The spinless Salpeter equation for two quarks of mass 0.5 GeV in the Cornell potential

In the continuum in three dimensions (ħ = c = 1, r in GeV⁻¹), H = 2√(p² + 0.25) + V(r), with V = −0.4/r + 0.2r. Bound the lowest level E for ℓ = 0, 1 and 2. Gaps are relative to the kinetic energy, without the rest mass.

Bounds are rounded outwards (lower ones down, upper ones up). Gaps and other percentages come from the printed numbers.

Two local substitutes for the root give lower bounds. One is Herbst's inequality, which in the sector ℓ is |p| ≥ C/r with C = 2Γ(ℓ/2 + 1)²/Γ(ℓ/2 + ½)². It's applied after √(p² + 0.25) ≥ s|p| + 0.5√(1 − s²) for any s in [0, 1]. The other uses that the square root is operator monotone: for any φ(r), 0.25 + p² ≥ M = 0.25 + φ′ + (2ℓ + 2)φ/r − φ², so H ≥ V + 2√M if M ≥ 0. From above, the root lies below each tangent (0.25 + p² + μ²)/(2μ), which gives a Schrödinger operator, and Ritz's method can take it exactly in momentum space. All bounds are proved in interval arithmetic. Brackets show the gap to the best bound on the other side.

For ℓ = 0, where the kinetic energy is about 0.454 (uncertified):
- With C = 2/π and s = 0.66, V + 1.32C/r ≥ 0.5935, with its minimum at r ≈ 1.5, and the mass adds about 0.7513, so E ≥ 1.344 (85%).
- φ = 0.5/r gives M = 0.25/r² + 0.25 and E ≥ 1.207 (115%), tightest at r ≈ 1.1.
- φ = 0.18/r + 0.273r e^(−0.2r) gives M = 0.1476/r² + 0.25 + 0.72072e^(−0.2r) − 0.0546r e^(−0.2r) − 0.074529r²e^(−0.4r) and E ≥ 1.680 (11%), tightest at r ≈ 0.74 and 3.4.
- φ = 0.07/r + 0.288r e^(−0.2r) + 0.43r e^(−2r) gives M = 0.0651/r² + 0.25 + 0.82368e^(−0.2r) − 0.0576r e^(−0.2r) − 0.082944r²e^(−0.4r) + 1.2298e^(−2r) − 0.86r e^(−2r) − 0.24768r²e^(−2.2r) − 0.1849r²e^(−4r) and E ≥ 1.700 (6.9%), tightest at r ≈ 1.2 and 3.6.
- The best φ solves a Klein–Gordon problem: a validated node count shows 0.25 + p² ≥ max(1.715 − V, 0)²/4, so E ≥ 1.715 (3.6%).
- The nonrelativistic tangent μ = 0.5 adds 1 to the level of p²/0.5 + V, at most 0.8446, so E ≤ 1.845 (29%).
- The tangent μ = 0.72 adds about 1.0672 to the level of p²/0.72 + V, at most 0.7057, so E ≤ 1.773 (13%).
- The radial function e^(−0.59r) has ⟨V⟩ = 4019/14750 ≈ 0.2725 and ⟨p²⟩ = 0.3481, so Jensen's inequality would put its kinetic term below 1.5468. Its momentum density, ∝ p²/(p² + 0.3481)⁴, gives about 1.4668, so E ≤ 1.740 (5.5%).
- Polynomials of 4, 6 and 8 terms times e^(−1.2r) give E ≤ 1.73153, 1.73121 and 1.73118 (1.7 s).
So 1.715 ≤ E ≤ 1.73118, a gap of 3.6%. The last Ritz step gained 0.19% of that.

For ℓ = 1, where the kinetic energy is about 0.559 (uncertified):
- With C = π/2 and s = 0.72, V + 1.44C/r ≥ 1.2204, with its minimum at r ≈ 3.1, and the mass adds about 0.6940, so E ≥ 1.914 (52%).
- φ = 1.5/r gives M = 2.25/r² + 0.25 and E ≥ 1.880 (58%), tightest at r ≈ 2.9.
- φ = 0.3/r + 0.1799r e^(−0.1r) gives M = 0.81/r² + 0.25 + 0.79156e^(−0.1r) − 0.01799r e^(−0.1r) − 0.03236401r²e^(−0.2r) and E ≥ 2.170 (6.1%), tightest at r ≈ 2.7.
- φ = 0.15/r + 0.17r e^(−0.1r) + 0.0425r e^(−0.2r) gives M = 0.4275/r² + 0.25 + 0.799e^(−0.1r) − 0.017r e^(−0.1r) + 0.19975e^(−0.2r) − 0.0085r e^(−0.2r) − 0.0289r²e^(−0.2r) − 0.01445r²e^(−0.3r) − 0.00180625r²e^(−0.4r) and E ≥ 2.193 (2.0%), tightest at r ≈ 2.0 and 4.6.
- The best φ gives E ≥ 2.1974 (1.2%).
- The nonrelativistic tangent μ = 0.5 adds 1 to the level of p²/0.5 + V, at most 1.35141, so E ≤ 2.3515 (28%).
- The tangent μ = 0.78 adds about 1.10051 to the level of p²/0.78 + V, at most 1.13565, so E ≤ 2.2362 (6.9%).
- The radial function r e^(−0.65r) has ⟨V⟩ = 831/1300 ≈ 0.63923 and ⟨p²⟩ = 0.4225, so Jensen's inequality would put its kinetic term below 1.64013. Its momentum density, ∝ p⁴/(p² + 0.4225)⁶, gives about 1.57922, so E ≤ 2.2185 (3.8%).
- Polynomials of 4, 6 and 8 terms times r e^(−1.2r) give E ≤ 2.204232, 2.204171 and 2.204170 (1.8 s).
So 2.1974 ≤ E ≤ 2.204170, a gap of 1.2%. The last Ritz step gained under 0.1% of that.

For ℓ = 2, where the kinetic energy is about 0.680 (uncertified):
- With C = 8/π and s = 0.78, V + 1.56C/r ≥ 1.6905, with its minimum at r ≈ 4.2, and the mass adds about 0.6258, so E ≥ 2.316 (36%).
- φ = 2.5/r gives M = 6.25/r² + 0.25 and E ≥ 2.299 (38%), tightest at r ≈ 4.1.
- φ = 0.11/r + 0.2064r e^(−0.1r) gives M = 0.5379/r² + 0.25 + 1.399392e^(−0.1r) − 0.02064r e^(−0.1r) − 0.04260096r²e^(−0.2r) and E ≥ 2.5513 (1.4%), tightest at r ≈ 2.0 and 5.6.
- φ = 0.16/r + 0.218r e^(−0.1r) − 0.437r/(25 + r²) gives M = 0.7744/r² + 0.25 + 1.45624e^(−0.1r) − 0.0218r e^(−0.1r) − 0.047524r²e^(−0.2r) − 2.91916/(25 + r²) + 0.190532r²e^(−0.1r)/(25 + r²) + 0.683031r²/(25 + r²)² and E ≥ 2.5532 (1.1%), tightest at r ≈ 2.9 and 5.7.
- The best φ gives E ≥ 2.5557 (0.73%).
- The nonrelativistic tangent μ = 0.5 adds 1 to the level of p²/0.5 + V, at most 1.75774, so E ≤ 2.7578 (30%).
- The tangent μ = 0.84 adds about 1.13762 to the level of p²/0.84 + V, at most 1.45292, so E ≤ 2.5906 (5.1%).
- The radial function r² e^(−0.72r) has ⟨V⟩ = 3943/4500 ≈ 0.87622 and ⟨p²⟩ = 0.5184, so Jensen's inequality would put its kinetic term below 1.75317. Its momentum density, ∝ p⁶/(p² + 0.5184)⁸, gives about 1.69894, so E ≤ 2.5752 (2.9%).
- Polynomials of 4, 6 and 8 terms times r² e^(−r) give E ≤ 2.560688, 2.560671 and 2.560670 (1.9 s).
So 2.5557 ≤ E ≤ 2.560670, a gap of 0.73%. The last Ritz step gained under 0.1% of that.

The step from ℓ = 0 to ℓ = 1 is therefore between 0.466 and 0.490 GeV.